Young-diagram inequalities for the SU(5) AB₂ chain

For each n ∈ ℤ, the sites aₙ, bₙ and cₙ have five states (colours), P swaps two sites, and

H = Σₙ [P(aₙ, bₙ) + P(aₙ, cₙ) + P(bₙ, aₙ₊₁) + P(cₙ, aₙ₊₁)].

Bound the ground-state energy per cell, e, in exact rationals.

Bounds and percentage ranges are rounded outwards (lower ends down, upper ends up), but values after ≈ are rounded to the nearest. The gap and percentages come from the printed bounds.

Averaged over n, let x = ⟨P(aₙ, bₙ) + P(aₙ, cₙ) + P(bₙ, aₙ₊₁) + P(cₙ, aₙ₊₁)⟩/4, so that e = 4x. A block here is two groups of sites, with one coupling inside each and one between them. The sum P(A) of all swaps in a group equals Σ(column − row) over the boxes of its Young diagram, which has at most five rows and is written by row lengths. The swaps across are P(A; B) = P(A ∪ B) − P(A) − P(B), and α⊗β → γ gives the diagrams of A, B and A ∪ B. A block's lowest level, averaged over its images under the lattice's symmetries, is a linear inequality on the means, and a linear program combines these.

Single bonds give x ≥ −1, so e ≥ −4. Such blocks of three, four, five or six gain nothing in x alone.

Bring in the uncoupled p = ⟨P(aₙ, aₙ₊₁)⟩, which must cancel in the end:
- 2P(a₁, a₂; b₁) − P(a₁, a₂) is least for [11]⊗[1] → [111], at 2(−3 + 1) − (−1) = −3, tied with [2]⊗[1] → [21], so 4x − p ≥ −3.
- P(a₁, b₁, c₁, b₂, c₂; a₂) is least for [2111]⊗[1] → [21111], at −9 + 5 = −4, so 4x + p ≥ −4.
Then e = (1/2)(4x − p) + (1/2)(4x + p) ≥ −3/2 − 2 = −7/2 = −3.5. An optimal point is x = −7/8, p = −1/2.

All two-group blocks of up to six among seven consecutive sites (ordered a₁, b₁, c₁, a₂, …), with 9 unknowns, give e ≥ −38/11 ≈ −3.4545 from 6 inequalities, a separate certificate that is not printed. The uncoupled p was picked with hindsight, by trying subsets of the means in this program's certificate.

From above, take products of antisymmetrized blocks. A swap is −1 inside one, and between blocks its mean is the chance of equal colours. Periods of 1, 2, 3 and 4 cells were searched.
- Single sites, repeated every cell: give colour 1 to a₁ and colour 2 to b₁, c₁. Then x = 0, so e ≤ 0.
- Pairs, repeated every two cells: antisymmetrize a₁b₁ in colours {1, 2} and a₂b₂ in colours {3, 4}; give colour 5 to c₁, c₂. Then x = (−2×1 + 6×0)/8 = −1/4, so e ≤ −1.
- Up to five sites, repeated every three cells: antisymmetrize a₁b₁c₁a₂b₂ in a singlet and c₂a₃b₃c₃ in colours {1, 2, 3, 4}. Then x = (−8×1 + 4×1/5)/12 = −3/5, so e ≤ −12/5 = −2.4.

Numerically, weighted clusters of 7 sites certify e ≥ −3.269 (0.09 s for the best cluster tried), and a matrix-product state of bond dimension 32 certifies e ≤ −2.868 (15 s). The gap between the rational bounds −38/11 (from all two-group blocks) and −12/5 is 1.05, about 29% of the best upper bound's depth below the infinite-temperature energy of 0.8. By the numerical bounds, the rational lower bound's own error is 17 to 56% of that gap.

The matrix-product state has x = −0.717 and p = −0.167 (uncertified).